Low levels of a sum of two powers in two dimensions, bounded by tangent power laws

In the continuum in two dimensions, H = −∇² + V(r) (ħ = 1, mass ½), with V(r) = r² − 15/√r. A level (n,ℓ) has n radial nodes and angular momentum ℓ. Bound (0,0), (0,1), (1,0), (0,2), (1,1), (0,3), (2,0), (1,3) and (3,0), with errors relative to each level's kinetic energy.

Bounds are rounded outwards (lower ones down, upper ones up). Errors and gaps come from the printed numbers.

Here V′ = 7.5/r^(3/2) + 2r is positive, and V″ = 2 − 11.25/r^(5/2). If V is a convex function of h(r), each tangent c + a h lies below V and bounds every level from below, by min–max. Concavity gives upper bounds. Any contact radius t is valid. The tables round the best t, and give the tangent's a and c, the level in the potential a h, and the bound that results. Errors are measured from the middle of the node count's intervals, in the last table.

For h = −1/r, rV″ + 2V′ = 3.75/r^(3/2) + 6r is positive, so V is convex in h. Then a = 7.5√t + 2t³ and c = 3t² − 7.5/√t. The Coulomb levels give E ≥ c − 0.25a²/N², with N = n + ℓ + 0.5. This is best where t³V′ = 7.5t^(3/2) + 2t⁴ equals 2N².
level | N | t | a | c | level of a h | lower | error
(0,0) | 0.5 | 0.164 | 3.0461 | −18.439 | −9.279 | −27.72 | 49%
(0,1) | 1.5 | 0.67 | 6.7405 | −7.816 | −5.048 | −12.87 | 21%
(1,0) | 1.5 | 0.67 | 6.7405 | −7.816 | −5.048 | −12.87 | 59%
(0,2) | 2.5 | 1.14 | 10.970897 | −3.12559 | −4.81442 | −7.95 | 18%
(1,1) | 2.5 | 1.14 | 10.970897 | −3.12559 | −4.81442 | −7.95 | 45%
(0,3) | 3.5 | 1.51 | 16.102 | 0.737 | −5.291 | −4.56 | 16%
(2,0) | 2.5 | 1.14 | 10.970897 | −3.12559 | −4.81442 | −7.95 | 66%
(1,3) | 4.5 | 1.82 | 22.175 | 4.378 | −6.071 | −1.70 | 37%
(3,0) | 3.5 | 1.51 | 16.102 | 0.737 | −5.291 | −4.56 | 73%

For h = r², rV″ − V′ = −18.75/r^(3/2) is negative, so V is concave in h. Then a = 3.75/t^(5/2) + 1 and c = −18.75/√t. The oscillator gives E ≤ c + M√a, with M = 4n + 2ℓ + 2. This is best where t³V′ = 7.5t^(3/2) + 2t⁴ equals 0.5M².
level | M | t | a | c | level of a h | upper | error
(0,0) | 2 | 0.41 | 35.8395 | −29.2826 | 11.9732 | −17.30 | 79%
(0,1) | 4 | 0.92 | 5.619 | −19.548 | 9.482 | −10.06 | 33%
(1,0) | 6 | 1.34 | 2.8041 | −16.198 | 10.047 | −6.15 | 62%
(0,2) | 6 | 1.34 | 2.8041 | −16.198 | 10.047 | −6.15 | 16%
(1,1) | 8 | 1.67 | 2.0405 | −14.509 | 11.428 | −3.08 | 35%
(0,3) | 8 | 1.67 | 2.0405 | −14.509 | 11.428 | −3.08 | 9.3%
(2,0) | 10 | 1.96 | 1.6973 | −13.393 | 13.028 | −0.36 | 45%
(1,3) | 12 | 2.2 | 1.5224 | −12.641 | 14.806 | 2.17 | 14%
(3,0) | 14 | 2.4 | 1.4202 | −12.103 | 16.684 | 4.59 | 34%

For h = −1/√r, rV″ + 3V′/2 = 5r is positive, so V is convex in h. Then a = 15 + 4t^(5/2) and c = 5t². By scaling, E ≥ c + ε a^(4/3), where ε is a node-count bound for −∇² − 1/√r.
level | ε | t | a | c | level of a h | lower | error
(0,0) | −0.64566 | 0.22 | 15.0908064 | 0.242000 | −24.078004 | −23.837 | 1.2%
(0,1) | −0.34284 | 0.73 | 16.821 | 2.665 | −14.776 | −12.12 | 6.5%
(1,0) | −0.30433 | 0.89 | 17.989 | 3.961 | −14.345 | −10.39 | 14%
(0,2) | −0.24888 | 1.19 | 21.179 | 7.081 | −14.584 | −7.51 | 9.6%
(1,1) | −0.23291 | 1.3 | 22.708 | 8.450 | −14.977 | −6.53 | 22%
(0,3) | −0.2006 | 1.55 | 26.964 | 12.013 | −16.220 | −4.21 | 10%
(2,0) | −0.21592 | 1.42 | 24.611 | 10.082 | −15.457 | −5.38 | 29%
(1,3) | −0.16458 | 1.92 | 35.432 | 18.432 | −19.153 | −0.73 | 24%
(3,0) | −0.17238 | 1.83 | 33.1212 | 16.745 | −18.336 | −1.60 | 38%

A validated node count gives the true levels. They are shown with the gap between the best bounds above, the uncertified kinetic energy and mean radius, and the local power 1 + rV″/V′ there:
level | E between | envelope gap | ⟨T⟩ | ⟨r⟩ | power
(0,0) | −23.7361 and −23.7360 | 80% | 8.16 | 0.322 | −0.46
(0,1) | −11.776 and −11.775 | 39% | 5.27 | 0.826 | −0.15
(1,0) | −9.609 and −9.608 | 76% | 5.57 | 1.11 | 0.14
(0,2) | −7.005 and −7.004 | 26% | 5.25 | 1.26 | 0.31
(1,1) | −5.204 and −5.203 | 57% | 6.09 | 1.49 | 0.55
(0,3) | −3.622 and −3.621 | 19% | 5.83 | 1.60 | 0.66
(2,0) | −3.432 and −3.431 | 74% | 6.81 | 1.70 | 0.75
(1,3) | 1.104 and 1.105 | 38% | 7.59 | 2.05 | 1.04
(3,0) | 1.679 and 1.680 | 72% | 8.55 | 2.15 | 1.11

Of the eight steps between these levels in order of energy, the envelopes prove (0,0) < (0,1).